Consistent marginals for a spin-½ chain with XYY, XZ, ZX and X terms

Each site n ∈ ℤ has a spin ½, with Pauli matrices Xₙ, Yₙ, Zₙ, and

H = Σₙ [−XₙYₙ₊₁Yₙ₊₂ + 0.5 XₙZₙ₊₁ − ZₙXₙ₊₁ + Xₙ].

Bound the ground-state energy per site, e, by requiring a cluster's density matrix to look translation invariant.

Gaps and percentages come from the printed, rounded numbers, unless stated otherwise.

On sites 1, 2, 3, sharing each term equally among its copies gives

K = −X₁Y₂Y₃ + (1/4) (X₁Z₂ + X₂Z₃) − (1/2) (Z₁X₂ + Z₂X₃) + (1/3) (X₁ + X₂ + X₃),

whose translates add up to H. The lowest of the 8 levels of K is −2.2707. So e ≥ −2.271 (bounds are verified and rounded outwards). Averaged over translations, the true state has the same reduced density matrix (marginal) on sites 1, 2 and on 2, 3, and minimizing ⟨K⟩ under that condition raises the bound to −1.901. To see what matters, each row below requires one more operator to have the same mean on all its copies in the cluster. Each was picked for its gain and simplicity, from up to 13 tried at that step.

operator | copies' means in the previous optimal density matrix | e ≥ | part of the full gain so far | lost if only this row is dropped (from unrounded values)
XₙZₙ₊₁ | 0.06, −0.98 | −2.025 | 66% | 6%
Zₙ | −0.38, −0.002, 0.38 | −1.947 | 88% | 29%
Xₙ | −0.40, −0.12, −0.13 | −1.909 | 98% | 10%

The multipliers of these conditions add terms that cancel between translates. Rounded, they give the certificate

K′ = −X₁Y₂Y₃ + 0.38 X₁Z₂ + 0.12 X₂Z₃ − 0.5 Z₁X₂ − 0.5 Z₂X₃ + 0.08 X₁ + 0.54 X₂ + 0.38 X₃ − 0.2 Z₁ − 0.08 Z₂ + 0.28 Z₃.

The lowest of the 8 levels of K′ is −1.9195. So e ≥ −1.920. The last row's −1.909 uses the multipliers before rounding, and the full −1.901 uses all the conditions, in separate certificates.

On sites 1…4, equal shares give −1.864, and equal marginals on 1, 2, 3 and on 2, 3, 4 give −1.617.

operator | copies' means in the previous optimal density matrix | e ≥ | part of the full gain so far | lost if only this row is dropped (from unrounded values)
Zₙ | −0.76, −0.04, −0.03, 0.27 | −1.736 | 52% | 20%
Xₙ | −0.77, −0.36, −0.16, −0.24 | −1.699 | 67% | 21%
YₙYₙ₊₁ | −0.32, −0.26, −0.50 | −1.662 | 82% | 11%
YₙYₙ₊₁Zₙ₊₂ | 0.58, 0.22 | −1.647 | 88% | 4%
ZₙZₙ₊₁ | −0.13, −0.14, 0.01 | −1.638 | 91% | 4%
ZₙXₙ₊₁ | 0.71, 0.59, 0.62 | −1.632 | 94% | 3%

Rounded, the multipliers of these conditions give

K″ = −0.5 X₁Y₂Y₃ − 0.5 X₂Y₃Y₄ + 0.17 X₁Z₂ + 0.16 X₂Z₃ + 0.17 X₃Z₄ − 0.2 Z₁X₂ − 0.36 Z₂X₃ − 0.44 Z₃X₄ − 0.02 X₁ + 0.38 X₂ + 0.51 X₃ + 0.13 X₄ − 0.12 Z₁ − 0.09 Z₂ + 0.1 Z₃ + 0.11 Z₄ + 0.13 Y₁Y₂ + 0.18 Y₂Y₃ − 0.31 Y₃Y₄ + 0.07 Y₁Y₂Z₃ − 0.07 Y₂Y₃Z₄ − 0.05 Z₁Z₂ − 0.06 Z₂Z₃ + 0.11 Z₃Z₄.

The lowest of the 16 levels of K″ is −1.6415. So e ≥ −1.642. The last row's −1.632 uses the multipliers before rounding, and the full −1.617 uses all the conditions, in separate certificates.

Matrix-product states of bond dimension χ give e ≤ −1.398 (χ = 2), −1.453 (χ = 4), −1.465 (χ = 8) and −1.466 (χ = 16 to 32). The best product state found has −1.140, so the correlation energy is about 0.326. The table's three lower bounds impose no condition, equal means for the terms of H, and equal marginals. The gap from the third to −1.466 is given relative to the correlation energy.

cluster | states | no condition | terms of H | marginals | gap | time
1, 2, 3 | 8 | −2.271 | −2.012 | −1.901 | 133% | 0.3 s
1…4 | 16 | −1.864 | −1.667 | −1.617 | 46% | 0.02 s
1…5 | 32 | −1.729 | −1.585 | −1.509 | 13% | 0.03 s
1…6 | 64 | −1.681 | −1.551 | −1.490 | 7.4% | 0.2 s
1…7 | 128 | −1.671 | −1.529 | −1.484 | 5.5% | 2 s

Hence −1.484 ≤ e ≤ −1.466. The lower bound comes from the marginals on sites 1…7, by a separate certificate that is not printed. On sites 1…7, operators outside H close 71% of the gap left at −1.529.

uncertified mean | optimum on 3 spins | on 7 | trial state
XₙYₙ₊₁Yₙ₊₂ | 0.887 | 0.408 | 0.398
XₙZₙ₊₁ | −0.272 | −0.293 | −0.266
ZₙXₙ₊₁ | 0.694 | 0.574 | 0.557
Xₙ | −0.184 | −0.355 | −0.379
Zₙ | −0.101 | −0.186 | −0.187

The optimum has entropy 0.97 bits on sites 1, 2, 3 but 1.48 on 1, 2, a drop that no translation-invariant state can have. On 1…7 the drop is 0.19 bits.

With coefficient g on O = Xₙ, equal marginals within sites 1…6 and freshly optimized trial states with χ ≤ 16 give:

g | e ≥ | e ≤ | product state | gap | ⟨O⟩ at the optimum | in the trial state
0.25 | −1.290 | −1.253 | −0.763 | 7.6% | −0.187 | −0.200
0.5 | −1.343 | −1.310 | −0.802 | 6.5% | −0.237 | −0.253
1 | −1.490 | −1.466 | −1.140 | 7.4% | −0.360 | −0.379
1.5 | −1.721 | −1.706 | −1.579 | 12% | −0.528 | −0.638
2 | −2.153306 | −2.153282 | −2.058333 | 0.025% | −0.940 | −0.940